Free energy of a spin-2 Heisenberg cluster of five sites

Quantum spins a, b, c, d, e of size 2 have H = ΣJ S·S′ = a·b + b·c + b·d + b·e + 2 (c·d + c·e). With ħ and Boltzmann's constant 1, bound F = −T ln Z at T = 8.

Bounds are rounded outwards (lower ones down, upper ones up), and the gaps between them come from the printed numbers.

There are 5⁵ = 3125 states. With X = S(S + 1) = 6, the means mₙ of Hⁿ over them are m₁ = 0, m₂ = ΣJ²XX′/3 = (4×6² + 2×4×6²)/3 = 144 and, with two triangles, bcd and bce, m₃ = (2/3)ΣΠ(JX) − ΣJ³XX′/6 = (2/3)(2×432) − 720/6 = 456. Exact integer traces give the next ones as 285696/5, 461784, 33339600, 2137687272/5.

Adding angular momenta, b·(a + c + d + e) ≥ −18 and 2 c·(d + e) ≥ −20, so H ≥ −38. Parallel spins give the ceiling 32.

Z/3125 is the mean over the spectrum of φ(x) = exp(−(1/8)x), whose derivatives alternate in sign. A Gauss, Radau or Lobatto rule replaces the spectrum by a few weighted nodes with the same first K moments. It fixes none, one or both of those two ends as nodes, and the others are the roots of an orthogonal polynomial. By Hermite's remainder it overestimates Z if it has a node at −38, and otherwise underestimates it.
K = 2: Radau gives (36/397) φ(−38) + (361/397) φ(72/19) ≈ 10.4812 + 0.5662, so F ≥ −83.596.
   Radau gives (64/73) φ(−9/2) + (9/73) φ(32) ≈ 1.539 + 0.002, so F ≤ −67.836.
K = 3: Lobatto gives 0.04064 φ(−38) + 0.8773 φ(−165/134) + 0.08202 φ(32) ≈ 4.697 + 1.023 + 0.002, so F ≥ −78.333.
   Gauss, from the roots of 6x² − 19x − 864, gives 0.5654 φ((19 − 17√73)/12) + 0.4346 φ((19 + 17√73)/12) ≈ 2.1062 + 0.0785, so F ≤ −70.629.
K = 4: Radau, from the roots of 21305x² − 205846x − 2543532, gives 0.014549 φ(−38) + 0.66883 φ(−7.1158) + 0.31662 φ(16.78) ≈ 1.6816 + 1.6278 + 0.0389, so F ≥ −74.046.
   Radau, from the roots of 2920x² + 19886x − 289383, gives 0.384636 φ(−13.9265) + 0.5761 φ(7.116) + 0.03929 φ(32) ≈ 2.1932 + 0.2367 + 0.0007, so F ≤ −71.482.
K = 5: Lobatto, from the roots of x² + 0.9527617x − 106.3164, gives 0.006725 φ(−38) + 0.494082 φ(−10.7984) + 0.4687 φ(9.846) + 0.03051 φ(32) ≈ 0.7773 + 1.9055 + 0.1369 + 0.0006, so F ≥ −72.673.
   Gauss, from the roots of x³ − 6.155x² − 377.3x + 430.3, gives 0.23354 φ(−17.215) + 0.6169 φ(1.124) + 0.1496 φ(22.25) ≈ 2.009 + 0.536 + 0.009, so F ≤ −71.878.
K = 6: Radau, from the roots of x³ − 13.730x² − 304.12x + 1334.7, gives 0.00301658 φ(−38) + 0.331230 φ(−14.231) + 0.554997 φ(3.8976) + 0.110756 φ(24.063) ≈ 0.349 + 1.962 + 0.341 + 0.005, so F ≥ −72.196.
   Radau, from the roots of x³ + 7.57179x² − 283.824x − 930.050, gives 0.14749 φ(−19.621) + 0.56738 φ(−3.1239) + 0.2649 φ(15.17) + 0.02020 φ(32) ≈ 1.7137 + 0.8384 + 0.0398 + 0.0004, so F ≤ −71.997.

Twenty traces took 6 s. Gaps are relative to −T ln 3125 − F, which is 7.67 at the last row's midpoint, and K = 11 is skipped.
K | F ≥ | F ≤ | gap
6 | −72.196 | −71.997 | 2.6%
7 | −72.079 | −72.033 | 0.60%
8 | −72.0525 | −72.0427 | 0.13%
9 | −72.0466 | −72.0447 | 0.025%
10 | −72.04556 | −72.04522 | 0.0044%
12 | −72.0453240 | −72.0453160 | 0.00010%
13 | −72.0453190 | −72.0453179 | 1.4×10⁻⁵%
For the lower bound at K = 6, the bond-by-bond floor −48 gives −72.332, and the floor −30.01 from a certified diagonalization gives −72.117.

The susceptibility has χT = tr M²e^(−H/T)/Z, with M = ΣSᶻ. The same rules bound that trace, on the spectrum weighted by M², and it is divided by the opposite bound on Z. The mean of M² over all states is ΣX/3 = 10, that of M²H is (2/9)ΣJXX′ = 64, and higher powers of H give 1968, 32752, 5007504/5, 113898896/5. With K = 12:
T | F ≥ | F ≤ | χT ≥ | χT ≤
32 | −259.681 | −259.680 | 8.250 | 8.251
16 | −132.928 | −132.927 | 6.944 | 6.945
8 | −72.046 | −72.045 | 5.253 | 5.254
4 | −45.103 | −45.095 | 3.62 | 3.65
2 | −35.75 | −34.85 | 1.57 | 4.95